Barta's bound for the XY model on a 16-site fragment of the honeycomb lattice

For 16 spins 1/2, H = Σ (SᵢˣSⱼˣ + SᵢʸSⱼʸ) over 16 bonds: 1–2, 2–3, 3–6, 4–5, 4–7, 6–7, 6–8, 7–9, 8–10, 9–11, 10–11, 10–13, 11–14, 12–13, 12–16, 14–15. Bound the lowest energy E with total Sᶻ = 0, and the step from E to the lowest energy with Sᶻ = 1.

Bounds are rounded outwards (lower ones down, upper ones up) unless marked “about”, and the stars' minima are rounded down. Errors and the step's range come from the printed bounds.

Rotating the sublattice {2,4,6,9,10,12,14} by π about z (Marshall) makes every exchange element −1/2, so E ≥ min Hψ/ψ for any ψ > 0 on the 12,870 configurations with 8 spins down. If a counts antiparallel bonds, ψ = 1 has Hψ/ψ = −0.5a. As a is at most 15 and averages 16×2×8×8/(16×15) = 128/15, −7.5 ≤ E ≤ −4.266.

Take ψ = tᵃ with t = 1.19. Exchanging an antiparallel bond's spins adds −½t^(the change in a) to the diagonal energy. The worst configuration at each a:
a | configurations | down spins of the worst | Hψ/ψ
15 | 12 | {1,3,4,6,9,10,12,14} | −½(1 + 5t⁻¹ + 2t⁻² + 6t⁻³ + t⁻⁴) ≥ −5.337
14 | 56 | {2,5,6,7,10,11,12,15} | −½(12t⁻¹ + 2t⁻²) ≥ −5.749
13 | 176 | {1,3,4,8,9,10,12,15} | −½(2t + 1 + 8t⁻¹ + 2t⁻²) ≥ −5.758
12 | 554 | {2,5,6,8,9,12,13,14} | −½(4t + 1 + 6t⁻¹ + t⁻²) ≥ −5.755
11 | 1260 | {1,5,6,8,9,12,13,14} | −½(6t + 1 + 4t⁻¹) ≥ −5.751
10 | 1980 | {1,3,5,6,8,11,12,14} | −½(t⁴ + 4t + 3 + 2t⁻¹) ≥ −5.724
9 | 2432 | {1,4,6,7,8,12,13,14} | −½(2t³ + 6t + t⁻¹) ≥ −5.676
8 | 2494 | {1,6,7,8,9,12,13,15} | −½(3t³ + 5t) ≥ −5.503
7 | 1988 | {2,3,4,5,10,11,13,14} | −½(4t³ + t² + 2t) ≥ −5.269
6 | 1176 | {1,2,4,7,9,10,11,13} | −½(t⁴ + 2t³ + 2t² + t) ≥ −4.699
5 | 512 | {1,4…8,10,13} | −½(t⁴ + 2t³ + t² + t) ≥ −3.991
4 | 206 | {1,2,3,5,6,8,10,13} | −½(2t⁴ + t² + t) ≥ −3.309
3 | 20 | {1,2,3,6,8,10,12,13} | −½(2t⁴ + t) ≥ −2.601
2 | 4 | {1…8} | −½(2t³) ≥ −1.686
So E ≥ −5.758. Raising t worsens the row a = 11, and lowering it a = 13. Numerically, those values of a hold 24% and 13% of the true state's weight.

For comparison, a star of d bonds with Sᶻ = m has its lowest level at −Δ/4 − ½√((d+1)²/4 + (Δ² − 1)m²) if |m| ≤ (d − 1)/2, where Δ = 0 is the zz coupling. Its polarized states, at Δd/4, lie higher. H is the sum of the stars of 2 and 3 bonds around {2,4,6,9,10,12,14}, with the minima −½√(1.5² − 1×0.5²) and −4/4, so E ≥ −5×0.708 − 2×1 = −5.54.

The eigenvector certifies −5.07896 ≤ E ≤ −5.07895. Barta's and Rayleigh's bounds, each optimized, with parameters counted after symmetry and errors relative to that upper end:
  tᵃ (1 parameter): −5.754 (13%) and −4.814 (5.2%)
  a factor per bond (8 parameters, 0.1 s): −5.531 (8.9%) and −4.961 (2.3%)
  + pairs at distance 2 (19 parameters, 0.2 s): −5.338 (5.1%) and −5.055 (0.47%)
  + all pairs (55 parameters, 1 s): −5.158 (1.6%) and −5.0761 (0.056%)
Rayleigh's best t is about 1.312, and at its unrounded value Barta's bound is about −6.7.

With 7 spins down, such functions give [−5.104, −4.9997]. So by them alone the step lies between −5.104 + 5.0761 = −0.0279 and −4.9997 + 5.158 = 0.1583, which doesn't even show its sign. That sector's eigenvector certifies [−5.00429, −5.00428], and the two eigenvectors narrow the difference to [0.07466, 0.07468].